# A lower bound from local energies: the π electrons of acrylamide

Acrylamide (C₃H₅NO, SMILES C=CC(N)=O, with its heavy atoms numbered from the left). Bond lengths in Å: C1–C2 1.32; C3–O 1.21. We keep 6 electrons in 5 atom-centred combinations of RHF/6-31G orbitals, and freeze the other 32. They are 1 = p(C1), 2 = p(C2), 3 = p(C3), 4 = p(N), 5 = p(O). Only the Coulomb integrals (pp|qq) are kept, and the mean field of the others is included in h. Off-diagonal elements of h that are smaller than 20 millihartree are dropped.

H = Σ h_pq E_pq + ½ Σ (pq|rs) (E_pq E_rs − δ_qr E_ps), where E_pq = a†_p↑ a_q↑ + a†_p↓ a_q↓. It is defined by these rounded integrals, in units of 10 millihartree, with h_pq = h_qp and (pq|rs) = (qp|rs) = (rs|pq). Any others are zero.
h11 = −136, h22 = −164, h33 = −196, h44 = −193, h55 = −196, h12 = −15, h23 = −12, h25 = 2, h34 = −14, h35 = −18, h45 = 2
(11|11) = 61, (11|22) = 33, (11|33) = 20, (11|44) = 14, (11|55) = 18, (22|22) = 63, (22|33) = 31, (22|44) = 21, (22|55) = 21, (33|33) = 66, (33|44) = 34, (33|55) = 37, (44|44) = 68, (44|55) = 22, (55|55) = 81

Proved bounds are rounded outwards, and the gaps between them come from the printed numbers. Means, estimates and other approximate numbers below are rounded one at a time, so a list of them can miss its exact total in the last digit, and one that shows as zero may just be small. The bounds and gains that are used to compare choices come from unrounded coefficients, so a proof with rounded ones can differ from them. Choices that are combined are tuned again together, so their gains do not simply add.

The aim is to bound the lowest energy E with three up and three down electrons from below, using only a guess at the sizes of the ground state's amplitudes.

## A trial state

For an upper bound use a Gutzwiller state ψ. Start from the determinant with these molecular orbitals, given as unnormalized combinations of orbitals 1 to 5:
two electrons in each of (−4, 0, 20, −1, 50), (−3, 0, 11, 50, −4) and (50, 38, 11, 1, 0)
Expand it in occupations of the original orbitals, and multiply each term by g_p for every doubly occupied p, with g = (0.45, 0.9, 0.9, 0.6, 0.5).
Let z1 be the number of electrons in orbital 1 minus one, m1 its up electrons minus its down electrons, and so on. Summing exactly over the determinants of ψ gives, after rounding,
⟨z⟩ ≈ (−0.04, 0.00, −0.20, 0.81, 0.43)
⟨z²⟩ ≈ (0.29, 0.31, 0.43, 0.81, 0.49)
The off-diagonal elements of h contribute −74.646 to its energy and the rest of H −650.054, both rounded up, so E ≤ −724.70.

## One square for each pair of determinants

Choose any positive number u_I for each determinant I. If H connects I and J by the element t, take the vector v = u_J |I⟩ ± u_I |J⟩, with the sign of t. The nonnegative operator |t| v v†/(u_I u_J) has that same element, and has |t| u_J/u_I and |t| u_I/u_J on its diagonal. Subtracting one of these for every such pair leaves a diagonal operator, with the values
e_I = H_II − Σ_J |H_IJ| u_J/u_I, summed over J ≠ I.
So E is at least the lowest of these local energies, which is Barta's inequality. The off-diagonal elements of H are the h_pq, for an electron that moves between p and q. Measure the local energies from −668, the lowest H_II, and write a determinant by what each orbital holds.

Taking every u = 1 gives Gershgorin's bound.

The lowest local energies are those of these determinants, and of any with the same sum:
|↑↓↑2↓⟩: 0 − 2·18 − 2·15 − 2·12 − 14 − 2 = −106
|↑↓022⟩: 8 − 2·18 − 2·15 − 2·14 − 12 − 2 = −100
|02022⟩: 30 − 2·18 − 2·15 − 2·14 − 2·12 = −88
So E ≥ −668 − 106 = −774. The mean local energy, weighted by u², is about −16.24.
That mean is the energy of u itself when the signs are ignored, so no choice of u can give a bound above it.

## Improving the guess

Raising u for a determinant raises its own local energy and lowers its neighbours'. So u should grow where the local energy is lowest. Take u to be a product of factors g^f, like a Jastrow factor, where each f is a simple function of the occupations. These are the families to try:
- each orbital's charge: z1, z2, z3, z4, z5
- Gutzwiller factors: z1², z2², z3², z4², z5²
- spins across the strong hops: m1 m2, m2 m3, m3 m4, m3 m5
- charges across the strong hops: z1 z2, z2 z3, z3 z4, z3 z5
- both ends of a strong hop charged: z1² z2², z2² z3², z3² z4², z3² z5²
- other pairs of charges: z1 z3, z1 z5, z2 z4, z2 z5, z4 z5
- other coupled spins: m2 m5, m4 m5
A family is promising if it accounts for much of the variation in the local energy. So each round shows the share of its variance, weighted by u², that a least-squares fit gains from the family. But the bound depends only on the lowest local energies, so a family helps only if it tells those determinants from their neighbours. The last column is the lowest local energy with that family added, when all the g are tuned to make it highest (computed, not proved). We take the best by that column, for up to four rounds. After each choice we tune the g with a preference for values near 1, round them, and then adjust them in steps of 0.01 to raise the bound. That preference, as well as the rounding, can leave the bound below the value in the table.

## Round 1

| family | share of the variance | lowest local energy |
| --- | --- | --- |
| each orbital's charge | 47% | −97.3 |
| Gutzwiller factors | 30% | −88.5 |
| spins across the strong hops | 15% | −88.9 |
| charges across the strong hops | 28% | −93.4 |
| both ends of a strong hop charged | 17% | −92.7 |
| other pairs of charges | 42% | −106.0 |
| other coupled spins | 0% | −100.0 |

Take Gutzwiller factors. Tuning, rounding and adjusting the g gives
u = 0.84^(z1²) · 0.99^(z2²) · 0.82^(z3²) · 1.93^(z4²) · 1.25^(z5²)

The lowest local energies are those of these determinants, and of any with the same sum, where the ratios are shown rounded:
|↑↓↑2↓⟩: 0 − 36·1.02500 − 30·0.83160 − 24·0.81180 − 14·0.42487 − 2·0.64767 ≈ −88.57
|↑↓2↓↑⟩: 26 − 14·2.3537 − 18·1.5244 − 30·0.8316 − 12·1.2073 − 4·2.4125 − 4·1.2375 ≈ −88.43
|02022⟩: 30 − 30·1.2025 − 36·0.9756 − 24·1.2318 − 28·0.6319 ≈ −88.45
So E ≥ −668 − 88.58 = −756.58. The mean local energy, weighted by u², is about −10.07.

## Round 2

| family | share of the variance | lowest local energy |
| --- | --- | --- |
| each orbital's charge | 49% | −78.4 |
| spins across the strong hops | 5% | −77.9 |
| charges across the strong hops | 41% | −70.0 |
| both ends of a strong hop charged | 2% | −73.7 |
| other pairs of charges | 30% | −69.8 |
| other coupled spins | 1% | −85.2 |

Take other pairs of charges. Tuning, rounding and adjusting the g gives
u = 0.81^(z1²) · 0.82^(z2²) · 0.71^(z3²) · 1.47^(z4²) · 0.94^(z5²) · 1.29^(z1 z3) · 1.4^(z1 z5) · 1.04^(z2 z4) · 1.26^(z2 z5) · 1.76^(z4 z5)

The lowest local energies are those of these determinants, and of any with the same sum, where the ratios are shown rounded:
|↑↓↑2↓⟩: 0 − 18·1.17462 − 15·0.69077 − 15·0.63865 − 12·0.60549 − 18·0.37920 − 14·0.48299 − 12·0.55981 − 2·0.63946 ≈ −69.93
|↑↓↑↓2⟩: 17 − 14·1.837 − 18·0.755 − 15·0.738 − 15·0.598 − 12·0.734 − 14·0.593 − 12·0.462 − 2·1.564 − 2·0.872 ≈ −69.87
|02220⟩: 103 − 36·3.0617 − 30·1.6807 − 4·1.9760 − 4·1.1022 ≈ −69.96
So E ≥ −668 − 69.96 = −737.96. The mean local energy, weighted by u², is about −31.59.

## Round 3

| family | share of the variance | lowest local energy |
| --- | --- | --- |
| each orbital's charge | 43% | −68.5 |
| spins across the strong hops | 7% | −62.6 |
| charges across the strong hops | 47% | −65.2 |
| both ends of a strong hop charged | 5% | −65.7 |
| other coupled spins | 1% | −66.6 |

Take spins across the strong hops. Tuning, rounding and adjusting the g gives
u = 1.03^(z1²) · 0.96^(z2²) · 0.95^(z3²) · 1.4^(z4²) · 1.03^(z5²) · 1.19^(z1 z3) · 1.67^(z1 z5) · 1.01^(z2 z4) · 1.6^(z2 z5) · 1.75^(z4 z5) · 0.67^(m1 m2) · 0.93^(m2 m3) · 0.79^(m3 m4) · 0.71^(m3 m5)

The lowest local energies are those of these determinants, and of any with the same sum, where the ratios are shown rounded:
|↑↓↑2↓⟩: 0 − 18·1.131 − 15·0.622 − 15·0.610 − 18·0.369 − 14·0.448 − 12·0.408 − 12·0.399 − 2·0.661 ≈ −62.76
|↑↓022⟩: 8 − 18·0.8844 − 18·0.7649 − 15·0.7629 − 15·0.5753 − 14·0.5848 − 14·0.5058 − 12·0.4190 − 2·0.3604 ≈ −62.78
|02220⟩: 103 − 36·2.8719 − 30·1.7039 − 4·1.6788 − 4·1.1512 ≈ −62.83
So E ≥ −668 − 62.83 = −730.83. The mean local energy, weighted by u², is about −35.96.

## Round 4

| family | share of the variance | lowest local energy |
| --- | --- | --- |
| each orbital's charge | 42% | −61.5 |
| charges across the strong hops | 48% | −58.3 |
| both ends of a strong hop charged | 2% | −60.3 |
| other coupled spins | 0% | −62.6 |

Take charges across the strong hops. Tuning, rounding and adjusting the g gives
u = 0.44^(z1²) · 0.57^(z2²) · 0.83^(z3²) · 1.47^(z4²) · 0.84^(z5²) · 0.69^(z1 z3) · 0.81^(z1 z5) · 1.01^(z2 z4) · 0.84^(z2 z5) · 1.68^(z4 z5) · 0.54^(m1 m2) · 0.95^(m2 m3) · 0.75^(m3 m4) · 0.75^(m3 m5) · 0.21^(z1 z2) · 0.64^(z2 z3) · 0.96^(z3 z4) · 0.76^(z3 z5)

The lowest local energies are those of these determinants, and of any with the same sum, where the ratios are shown rounded:
|↑↓↑2↓⟩: 0 − 18·1.1438 − 15·0.6188 − 15·0.6066 − 18·0.3735 − 14·0.4023 − 12·0.2992 − 12·0.2703 − 2·0.5714 ≈ −59.30
|202↑↓⟩: 50 − 30·1.4382 − 14·2.1686 − 18·1.2069 − 24·0.4334 − 2·0.9533 − 2·0.5667 − 2·0.3217 ≈ −59.32
|00222⟩: 85 − 24·5.44 − 4·3.43 ≈ −59.28
So E ≥ −668 − 59.32 = −727.32. The mean local energy, weighted by u², is about −56.36.

## Where the slack is

The bound is about 2.62 below the upper bound. In ψ the squares account for 1.61 of that, and local energies above the lowest for 1.01. A perfect u would make all the local energies equal, and give about −725.60 (computed, not proved), which is the lowest energy if every off-diagonal element of H is made negative. The rest of the way to E is the price of ignoring the signs, which can't all be favourable around every loop of moves.

## Result

So −727.32 ≤ E ≤ −724.70 is proved for this Hamiltonian. The window is 2.62 wide (about 26 millihartree). Diagonalizing in floating point gives E ≈ −724.81, which isn't part of the proof.

# The same method for the π electrons of acrylamide with its C2–C3 bond stretched to 1.70 Å

Acrylamide (C₃H₅NO, SMILES C=CC(N)=O, with its heavy atoms numbered from the left), with its C2–C3 bond stretched from 1.49 to 1.70 Å. Bond lengths in Å: C1–C2 1.32; C3–O 1.21. We keep 6 electrons in 5 atom-centred combinations of RHF/6-31G orbitals, and freeze the other 32. They are 1 = p(C1), 2 = p(C2), 3 = p(C3), 4 = p(N), 5 = p(O). Only the Coulomb integrals (pp|qq) are kept, and the mean field of the others is included in h. Off-diagonal elements of h that are smaller than 20 millihartree are dropped.

H = Σ h_pq E_pq + ½ Σ (pq|rs) (E_pq E_rs − δ_qr E_ps), where E_pq = a†_p↑ a_q↑ + a†_p↓ a_q↓. It is defined by these rounded integrals, in units of 10 millihartree, with h_pq = h_qp and (pq|rs) = (qp|rs) = (rs|pq). Any others are zero.
h11 = −133, h22 = −157, h33 = −191, h44 = −191, h55 = −194, h12 = −15, h23 = −9, h34 = −14, h35 = −17, h45 = 2
(11|11) = 61, (11|22) = 33, (11|33) = 19, (11|44) = 14, (11|55) = 17, (22|22) = 62, (22|33) = 28, (22|44) = 20, (22|55) = 20, (33|33) = 66, (33|44) = 33, (33|55) = 37, (44|44) = 68, (44|55) = 22, (55|55) = 81

The aim is to bound the lowest energy E with three up and three down electrons from below, using only a guess at the sizes of the ground state's amplitudes.

## A trial state

For an upper bound use a Gutzwiller state ψ. Start from the determinant with these molecular orbitals, given as unnormalized combinations of orbitals 1 to 5:
two electrons in each of (−3, 1, 20, −1, 50), (−2, 0, 12, 50, −5) and (50, 37, 8, 0, 0)
Expand it in occupations of the original orbitals, and multiply each term by g_p for every doubly occupied p, with g = (0.45, 0.9, 0.9, 0.6, 0.5).
Summing exactly over the determinants of ψ gives, after rounding,
⟨z⟩ ≈ (−0.03, 0.01, −0.20, 0.77, 0.44)
⟨z²⟩ ≈ (0.29, 0.30, 0.43, 0.78, 0.50)
The off-diagonal elements of h contribute −71.907 to its energy and the rest of H −638.646, both rounded up, so E ≤ −710.55.

## One square for each pair of determinants

The off-diagonal elements of H are the h_pq, for an electron that moves between p and q. Measure the local energies from −657, the lowest H_II, and write a determinant by what each orbital holds.

Taking every u = 1 gives Gershgorin's bound.

The lowest local energies are those of these determinants, and of any with the same sum:
|↑↓↑2↓⟩: 0 − 2·17 − 2·15 − 2·9 − 14 − 2 = −98
|↑↓↓2↑⟩: 0 − 2·17 − 2·15 − 14 − 2 = −80
|↑↓022⟩: 9 − 2·17 − 2·15 − 2·14 − 9 = −92
So E ≥ −657 − 98 = −755. The mean local energy, weighted by u², is about −8.16.

## Improving the guess

Take u to be a product of factors g^f, like a Jastrow factor, where each f is a simple function of the occupations. These are the families to try:
- each orbital's charge: z1, z2, z3, z4, z5
- Gutzwiller factors: z1², z2², z3², z4², z5²
- spins across the strong hops: m1 m2, m2 m3, m3 m4, m3 m5
- charges across the strong hops: z1 z2, z2 z3, z3 z4, z3 z5
- both ends of a strong hop charged: z1² z2², z2² z3², z3² z4², z3² z5²
- other pairs of charges: z1 z3, z1 z5, z2 z4, z2 z5, z4 z5
- other coupled spins: m4 m5
The last column is the lowest local energy with that family added, when all the g are tuned to make it highest (computed, not proved).

## Round 1

| family | share of the variance | lowest local energy |
| --- | --- | --- |
| each orbital's charge | 45% | −89.1 |
| Gutzwiller factors | 30% | −79.6 |
| spins across the strong hops | 15% | −80.1 |
| charges across the strong hops | 29% | −83.7 |
| both ends of a strong hop charged | 17% | −83.6 |
| other pairs of charges | 41% | −98.0 |
| other coupled spins | 0% | −92.0 |

Take Gutzwiller factors. Tuning, rounding and adjusting the g gives
u = 0.8^(z1²) · 1.01^(z2²) · 0.8^(z3²) · 1.94^(z4²) · 1.24^(z5²)

The lowest local energies are those of these determinants, and of any with the same sum, where the ratios are shown rounded:
|↑↓↑2↓⟩: 0 − 48·0.81 − 34·0.99 − 14·0.41 − 2·0.64 ≈ −79.56
|↑↓2↑↓⟩: 26 − 14·2.4250 − 17·1.5500 − 30·0.8080 − 9·1.2625 − 4·2.4056 ≈ −79.52
|02022⟩: 32 − 48·1.2376 − 34·1.0081 − 28·0.6443 ≈ −79.72
So E ≥ −657 − 79.73 = −736.73. The mean local energy, weighted by u², is about −2.65.

## Round 2

| family | share of the variance | lowest local energy |
| --- | --- | --- |
| each orbital's charge | 48% | −70.0 |
| spins across the strong hops | 5% | −70.7 |
| charges across the strong hops | 42% | −62.5 |
| both ends of a strong hop charged | 2% | −67.2 |
| other pairs of charges | 29% | −63.0 |
| other coupled spins | 0% | −79.4 |

Take charges across the strong hops. Tuning, rounding and adjusting the g gives
u = 0.49^(z1²) · 0.83^(z2²) · 0.56^(z3²) · 1.15^(z4²) · 0.7^(z5²) · 0.64^(z1 z2) · 0.9^(z2 z3) · 0.63^(z3 z4) · 0.58^(z3 z5)

The lowest local energies are those of these determinants, and of any with the same sum, where the ratios are shown rounded:
|↑↓↑2↓⟩: 0 − 30·0.6355 − 17·1.0728 − 9·0.8198 − 17·0.4258 − 14·0.4870 − 9·0.3254 − 2·0.6087 ≈ −62.88
|↑↓022⟩: 9 − 34·0.9321 − 28·0.5674 − 15·0.7061 − 15·0.5719 − 9·0.5416 ≈ −62.62
|↑↓↑↓2⟩: 17 − 14·1.76245 − 30·0.63547 − 17·0.80000 − 14·0.59289 − 9·0.89042 − 2·1.64286 − 9·0.29954 ≈ −62.63
So E ≥ −657 − 62.89 = −719.89. The mean local energy, weighted by u², is about −29.61.

## Round 3

| family | share of the variance | lowest local energy |
| --- | --- | --- |
| each orbital's charge | 18% | −59.1 |
| spins across the strong hops | 12% | −56.6 |
| both ends of a strong hop charged | 1% | −60.6 |
| other pairs of charges | 18% | −59.0 |
| other coupled spins | 0% | −62.2 |

Take spins across the strong hops. Tuning, rounding and adjusting the g gives
u = 0.59^(z1²) · 0.85^(z2²) · 0.85^(z3²) · 1.04^(z4²) · 0.67^(z5²) · 0.61^(z1 z2) · 0.91^(z2 z3) · 0.58^(z3 z4) · 0.48^(z3 z5) · 0.78^(m1 m2) · 0.95^(m2 m3) · 0.61^(m3 m4) · 0.56^(m3 m5)

The lowest local energies are those of these determinants, and of any with the same sum, where the ratios are shown rounded:
|↑↓↑2↓⟩: 0 − 17·1.0883 − 30·0.6092 − 17·0.3661 − 14·0.4348 − 9·0.5680 − 9·0.1911 − 2·0.5914 ≈ −57.10
|↑↓↑↓2⟩: 17 − 14·1.8401 − 30·0.6092 − 17·0.7352 − 9·0.7477 − 14·0.4240 − 2·1.6908 − 9·0.1723 ≈ −57.13
|20↑2↓⟩: 28 − 15·1.64150 − 15·1.48145 − 17·1.04245 − 17·0.42347 − 14·0.50296 − 9·0.58897 − 2·0.59142 ≈ −57.29
So E ≥ −657 − 57.29 = −714.29. The mean local energy, weighted by u², is about −36.55.

## Round 4

| family | share of the variance | lowest local energy |
| --- | --- | --- |
| each orbital's charge | 15% | −54.4 |
| both ends of a strong hop charged | 0% | −56.4 |
| other pairs of charges | 15% | −54.2 |
| other coupled spins | 0% | −56.6 |

Take other pairs of charges. Tuning, rounding and adjusting the g gives
u = 0.45^(z1²) · 0.64^(z2²) · 0.87^(z3²) · 1.21^(z4²) · 0.84^(z5²) · 0.24^(z1 z2) · 0.81^(z2 z3) · 0.94^(z3 z4) · 0.66^(z3 z5) · 0.53^(m1 m2) · 0.96^(m2 m3) · 0.74^(m3 m4) · 0.61^(m3 m5) · 0.85^(z1 z3) · 0.87^(z1 z5) · 1.01^(z2 z4) · 0.91^(z2 z5) · 1.65^(z4 z5)

The lowest local energies are those of these determinants, and of any with the same sum, where the ratios are shown rounded:
|↑↓↓2↑⟩: 0 − 17·1.235 − 15·0.669 − 15·0.656 − 17·0.401 − 14·0.457 − 2·0.572 ≈ −55.23
|20↑↓2⟩: 48 − 14·1.955 − 15·1.713 − 15·1.579 − 17·0.841 − 14·0.351 − 2·1.810 − 9·0.392 ≈ −55.11
|00222⟩: 88 − 18·7.951 ≈ −55.12
So E ≥ −657 − 55.23 = −712.23. The mean local energy, weighted by u², is about −51.10.

## Where the slack is

The bound is about 1.68 below the upper bound. In ψ the squares account for 0.67 of that, and local energies above the lowest for 1.01. A perfect u would make all the local energies equal, and give about −710.68 (computed, not proved), which is the lowest energy if every off-diagonal element of H is made negative. The rest of the way to E is the price of ignoring the signs, which can't all be favourable around every loop of moves.

## Result

So −712.23 ≤ E ≤ −710.55 is proved for this Hamiltonian. The window is 1.68 wide (about 17 millihartree). Diagonalizing in floating point gives E ≈ −710.64, which isn't part of the proof.

# The same method for the π electrons of acrylamide with its C2–C3 bond stretched to 2.30 Å

Acrylamide (C₃H₅NO, SMILES C=CC(N)=O, with its heavy atoms numbered from the left), with its C2–C3 bond stretched from 1.49 to 2.30 Å. Bond lengths in Å: C1–C2 1.32; C3–O 1.21. We keep 6 electrons in 5 atom-centred combinations of RHF/6-31G orbitals, and freeze the other 32. They are 1 = p(C1), 2 = p(C2), 3 = p(C3), 4 = p(N), 5 = p(O). Only the Coulomb integrals (pp|qq) are kept, and the mean field of the others is included in h. Off-diagonal elements of h that are smaller than 20 millihartree are dropped.

H = Σ h_pq E_pq + ½ Σ (pq|rs) (E_pq E_rs − δ_qr E_ps), where E_pq = a†_p↑ a_q↑ + a†_p↓ a_q↓. It is defined by these rounded integrals, in units of 10 millihartree, with h_pq = h_qp and (pq|rs) = (qp|rs) = (rs|pq). Any others are zero.
h11 = −125, h22 = −141, h33 = −181, h44 = −186, h55 = −190, h12 = −15, h23 = −3, h34 = −14, h35 = −17, h45 = 2
(11|11) = 61, (11|22) = 33, (11|33) = 16, (11|44) = 12, (11|55) = 14, (22|22) = 61, (22|33) = 22, (22|44) = 16, (22|55) = 16, (33|33) = 65, (33|44) = 33, (33|55) = 37, (44|44) = 68, (44|55) = 22, (55|55) = 81

The aim is to bound the lowest energy E with three up and three down electrons from below, using only a guess at the sizes of the ground state's amplitudes.

## A trial state

For an upper bound use a Gutzwiller state ψ. Start from the determinant with these molecular orbitals, given as unnormalized combinations of orbitals 1 to 5:
two electrons in each of (−1, 0, 19, −1, 50), (−1, 0, 12, 50, −4) and (50, 39, 2, 0, 0)
Expand it in occupations of the original orbitals, and multiply each term by g_p for every doubly occupied p, with g = (0.5, 0.85, 0.9, 0.6, 0.5).
Summing exactly over the determinants of ψ gives, after rounding,
⟨z⟩ ≈ (−0.01, 0.01, −0.25, 0.78, 0.47)
⟨z²⟩ ≈ (0.30, 0.30, 0.44, 0.79, 0.52)
The off-diagonal elements of h contribute −69.87 to its energy and the rest of H −620.83, both rounded up, so E ≤ −690.70.

## One square for each pair of determinants

The off-diagonal elements of H are the h_pq, for an electron that moves between p and q. Measure the local energies from −637, the lowest H_II, and write a determinant by what each orbital holds.

Taking every u = 1 gives Gershgorin's bound.

The lowest local energies are those of these determinants, and of any with the same sum:
|↑↓↑2↓⟩: 0 − 2·17 − 2·15 − 14 − 2·3 − 2 = −86
|↑↓↓2↑⟩: 0 − 2·17 − 2·15 − 14 − 2 = −80
|↑↓022⟩: 5 − 2·17 − 2·15 − 2·14 − 3 = −90
So E ≥ −637 − 90 = −727. The mean local energy, weighted by u², is about 0.88.

## Improving the guess

Take u to be a product of factors g^f, like a Jastrow factor, where each f is a simple function of the occupations. These are the families to try:
- each orbital's charge: z1, z2, z3, z4, z5
- Gutzwiller factors: z1², z2², z3², z4², z5²
- spins across the strong hops: m1 m2, m3 m4, m3 m5
- charges across the strong hops: z1 z2, z3 z4, z3 z5
- both ends of a strong hop charged: z1² z2², z3² z4², z3² z5²
- other pairs of charges: z1 z3, z2 z3, z2 z4, z2 z5, z4 z5
- other coupled spins: m2 m3, m4 m5
The last column is the lowest local energy with that family added, when all the g are tuned to make it highest (computed, not proved).

## Round 1

| family | share of the variance | lowest local energy |
| --- | --- | --- |
| each orbital's charge | 41% | −77.5 |
| Gutzwiller factors | 29% | −69.7 |
| spins across the strong hops | 13% | −74.5 |
| charges across the strong hops | 31% | −73.0 |
| both ends of a strong hop charged | 15% | −77.6 |
| other pairs of charges | 34% | −82.7 |
| other coupled spins | 0% | −90.0 |

Take Gutzwiller factors. Tuning, rounding and adjusting the g gives
u = 0.8^(z1²) · 0.91^(z2²) · 0.81^(z3²) · 1.96^(z4²) · 1.31^(z5²)

The lowest local energies are those of these determinants, and of any with the same sum, where the ratios are shown rounded:
|↑↓022⟩: 5 − 34·0.9424 − 30·0.7280 − 28·0.6299 − 3·1.1235 ≈ −69.89
|↑↓2↑↓⟩: 27 − 14·2.420 − 17·1.617 − 30·0.728 − 4·2.568 − 3·1.123 ≈ −69.85
|02022⟩: 29 − 30·1.374 − 34·0.942 − 28·0.630 − 6·1.357 ≈ −70.03
So E ≥ −637 − 70.03 = −707.03. The mean local energy, weighted by u², is about 5.63.

## Round 2

| family | share of the variance | lowest local energy |
| --- | --- | --- |
| each orbital's charge | 43% | −59.6 |
| spins across the strong hops | 6% | −66.3 |
| charges across the strong hops | 38% | −57.8 |
| both ends of a strong hop charged | 3% | −64.9 |
| other pairs of charges | 27% | −57.9 |
| other coupled spins | 1% | −68.2 |

Take charges across the strong hops. Tuning, rounding and adjusting the g gives
u = 0.4^(z1²) · 0.72^(z2²) · 0.48^(z3²) · 1.08^(z4²) · 0.67^(z5²) · 0.43^(z1 z2) · 0.54^(z3 z4) · 0.47^(z3 z5)

The lowest local energies are those of these determinants, and of any with the same sum, where the ratios are shown rounded:
|↑↓↑2↓⟩: 0 − 17·1.2671 − 30·0.6698 − 17·0.3695 − 14·0.4444 − 3·0.6400 − 2·0.6204 − 3·0.1866 ≈ −57.86
|↑↓↑↓2⟩: 15 − 14·2.043 − 30·0.670 − 17·0.716 − 14·0.451 − 2·1.612 − 3·0.735 − 3·0.162 ≈ −58.10
|02022⟩: 29 − 30·1.4931 − 34·0.7892 − 28·0.4896 − 6·0.3158 ≈ −58.23
So E ≥ −637 − 58.23 = −695.23. The mean local energy, weighted by u², is about −29.28.

## Round 3

| family | share of the variance | lowest local energy |
| --- | --- | --- |
| each orbital's charge | 18% | −56.2 |
| spins across the strong hops | 17% | −55.7 |
| both ends of a strong hop charged | 1% | −56.6 |
| other pairs of charges | 18% | −55.2 |
| other coupled spins | 4% | −56.5 |

Take other pairs of charges. Tuning, rounding and adjusting the g gives
u = 0.41^(z1²) · 0.5^(z2²) · 0.54^(z3²) · 1.25^(z4²) · 0.75^(z5²) · 0.32^(z1 z2) · 0.82^(z3 z4) · 0.6^(z3 z5) · 0.85^(z1 z3) · 0.82^(z2 z3) · 1.02^(z2 z4) · 1.02^(z2 z5) · 1.53^(z4 z5)

The lowest local energies are those of these determinants, and of any with the same sum, where the ratios are shown rounded:
|↑↓↑2↓⟩: 0 − 17·1.259 − 15·0.653 − 15·0.628 − 17·0.362 − 14·0.432 − 3·0.410 − 2·0.600 − 3·0.265 ≈ −56.05
|↑↓↑↓2⟩: 15 − 14·2.099 − 17·0.720 − 15·0.653 − 15·0.628 − 14·0.323 − 2·1.667 − 3·0.560 − 3·0.194 ≈ −55.96
|20022⟩: 37 − 30·1.6835 − 34·0.8395 − 28·0.5037 ≈ −56.15
So E ≥ −637 − 56.16 = −693.16. The mean local energy, weighted by u², is about −37.54.

## Round 4

| family | share of the variance | lowest local energy |
| --- | --- | --- |
| each orbital's charge | 1% | −55.1 |
| spins across the strong hops | 34% | −54.0 |
| both ends of a strong hop charged | 1% | −54.2 |
| other coupled spins | 7% | −54.7 |

Take spins across the strong hops. Tuning, rounding and adjusting the g gives
u = 0.87^(z1²) · 0.93^(z2²) · 0.85^(z3²) · 1.07^(z4²) · 0.79^(z5²) · 0.44^(z1 z2) · 0.81^(z3 z4) · 0.52^(z3 z5) · 1.13^(z1 z3) · 1.11^(z2 z3) · 1.01^(z2 z4) · 1.03^(z2 z5) · 1.53^(z4 z5) · 0.35^(m1 m2) · 0.65^(m3 m4) · 0.52^(m3 m5)

The lowest local energies are those of these determinants, and of any with the same sum, where the ratios are shown rounded:
|↑↓↑2↓⟩: 0 − 17·1.268 − 15·0.650 − 15·0.637 − 17·0.356 − 14·0.413 − 2·0.591 − 3·0.162 − 3·0.104 ≈ −54.68
|↑202↓⟩: 41 − 14·2.90 − 3·6.19 − 15·0.91 − 14·0.78 − 17·0.53 − 2·1.17 − 3·0.20 ≈ −54.69
|202↑↓⟩: 53 − 30·1.5263 − 14·2.3544 − 17·1.3636 − 3·0.6834 − 2·0.8776 − 3·0.4374 − 2·0.3478 ≈ −54.75
So E ≥ −637 − 54.75 = −691.75. The mean local energy, weighted by u², is about −46.87.

## Where the slack is

The bound is about 1.05 below the upper bound. In ψ the squares account for 0.40 of that, and local energies above the lowest for 0.65. A perfect u would make all the local energies equal, and give about −690.74 (computed, not proved), which is the lowest energy if every off-diagonal element of H is made negative. That is E itself, to these digits, so the fermions' signs cost nothing here.

## Result

So −691.75 ≤ E ≤ −690.70 is proved for this Hamiltonian. The window is 1.05 wide (about 11 millihartree). Diagonalizing in floating point gives E ≈ −690.74, which isn't part of the proof.